20 particles with the screened vortex repulsion K₀(2r) in a periodic 2D cell

20 identical classical particles lie in a periodic cell of area 20, which is a 1 : √2 rectangle. They and their images interact by v(r) = K₀(2r). Enclose e₀, the least value of the energy per particle e.

Bounds, including those on the frustration, are rounded outwards (lower ones down, upper ones up). Gaps come from the printed bounds.

The edges are 3.761, 5.318, and the wave exp(2πik·x) with indices (n₁ n₂) has k² = q/28.284, where q = 2n₁² + n₂². Take Ewald's split v = s + w with s = ∫ exp(−τr²) exp(−1/τ) dτ/(2τ) over τ > π, and let a hat denote the Fourier transform. Then e = b + ½ Σ s(r) + ½ Σ m ŵ(k). The first sum is over a particle's partners and images, averaged over particles, and the second over k ≠ 0, with m = |Σ exp(2πik·x)|²/400. The constant is b = [ŵ(0) − w(0)]/2 = 0.3557348741. Both sums are nonnegative, so e₀ ≥ 0.3557.

A Bravais lattice fits if its reciprocal basis has integer indices with determinant ±20. The best found are:
basis | q | first three r (partners) | ½ Σ s | ½ Σ m ŵ | e, at most
(4 0) (2 5) | 32, 33 | 1.064 (2), 1.08 (4), 1.852 (4) | 0.0068609276 | 0.0073611800 | 0.369956982
(1 5) (4 0) | 27, 32 | 0.977 (2), 1.064 (2), 1.233 (2) | 0.008124 | 0.008762 | 0.37263
(0 5) (4 2) | 25, 36 | 0.94 (2), 1.128 (2), 1.204 (2) | 0.00892 | 0.00965 | 0.37431
(0 5) (4 1) | 25, 33 | 0.94 (2), 1.08 (2), 1.303 (2) | 0.00922 | 0.00999 | 0.37495
None of 304 numerical descents beats the first.

Following Delsarte and Yudin, move a function g(x) = Σ g_k cos(2πk·x)/20 from the first sum to the second. Both stay nonnegative if g lies below s summed over images and g_k ≥ −ŵ(k), and the bound rises by [g₀ − g(0)]/2. Linear programs find g, and Taylor bounds on boxes prove the inequality. Gaps are relative to the 0.0142 between b and the upper bound. Unused waves have g_k = 0, so their ½ Σ m ŵ is dropped, which is listed for the best trial on the same scale. The relaxed (dual) optimum can give an unused wave an impossible m ≤ −0.002, and the first with k² < 5.5 is named.
q up to | waves | lower bound | gap | dropped | violated | seconds
9 | 22 | 0.3575 | 88% | 52% | m(1 3) = −0.39 | 0.2
19 | 46 | 0.36210 | 55% | 52% | m(3 2) = −0.20 | 0.3
27 | 64 | 0.36247 | 53% | 52% | m(4 3) = −0.33 | 0.4
59 | 136 | 0.36995504 | 0.014% | under 0.1% | – | 0.8 (second of two passes)
89 | 202 | 0.36995507 | 0.013% | under 0.1% | – | 0.4
139 | 314 | 0.369956961 | 0.00015% | under 0.1% | – | 0.3 (second of two passes)
So 0.369956961 ≤ e₀ ≤ 0.369956982. The smallest gaps also reflect the solver's tolerance, which tightens from row to row.

Some waves of the best certificate, with m averaged over those related by symmetry (uncertified; 0 means zero within the solvers' tolerance):
indices | number | q | k | ŵ | ŵ + g_k | m, relaxed | m, trial
(0 1) | 2 | 1 | 0.188 | 0.758 | 0.765 | 0 | 0
(1 0) | 2 | 2 | 0.266 | 0.539 | 0.543 | 0 | 0
(1 1) | 4 | 3 | 0.326 | 0.400 | 0.401 | 0 | 0
(1 4) | 4 | 18 | 0.798 | 0.0213 | 0.0114 | 0 | 0
(3 1) | 4 | 19 | 0.820 | 0.0181 | 0.00946 | 0 | 0
(3 2) | 4 | 22 | 0.882 | 0.0114 | 0.00334 | 0 | 0
(2 4) | 4 | 24 | 0.921 | 0.00848 | 0.0014 | 0 | 0
(0 5) | 2 | 25 | 0.940 | 0.00731 | 0.00058 | 0 | 0
(1 5) | 4 | 27 | 0.977 | 0.00546 | 1.8×10⁻⁶ | 0 | 0
(3 3) | 4 | 27 | 0.977 | 0.00546 | 3.1×10⁻⁶ | 0 | 0
(4 0) | 2 | 32 | 1.064 | 0.00269 | 0 | 1 | 1
(2 5) | 4 | 33 | 1.080 | 0.00234 | 0 | 1 | 1
(4 1) | 4 | 33 | 1.080 | 0.00234 | 1.4×10⁻⁶ | 0 | 0
(3 4) | 4 | 34 | 1.096 | 0.00203 | 1.2×10⁻⁶ | 0 | 0
(0 6) | 2 | 36 | 1.128 | 0.00155 | 4.8×10⁻⁶ | 0 | 0
(4 2) | 4 | 36 | 1.128 | 0.00155 | 2.2×10⁻⁶ | 0 | 0
(1 6) | 4 | 38 | 1.159 | 0.00118 | 2.8×10⁻⁶ | 0 | 0
(4 3) | 4 | 41 | 1.204 | 0.000786 | 2.3×10⁻⁵ | 0 | 0
(3 5) | 4 | 43 | 1.233 | 0.000602 | 5.5×10⁻⁶ | 0 | 0
(2 6) | 4 | 44 | 1.247 | 0.000527 | 8.8×10⁻⁵ | 0 | 0

The infinite triangular crystal has e = 0.369938327. This cell provably frustrates it, by between 1.86×10⁻⁵ and 1.87×10⁻⁵ per particle.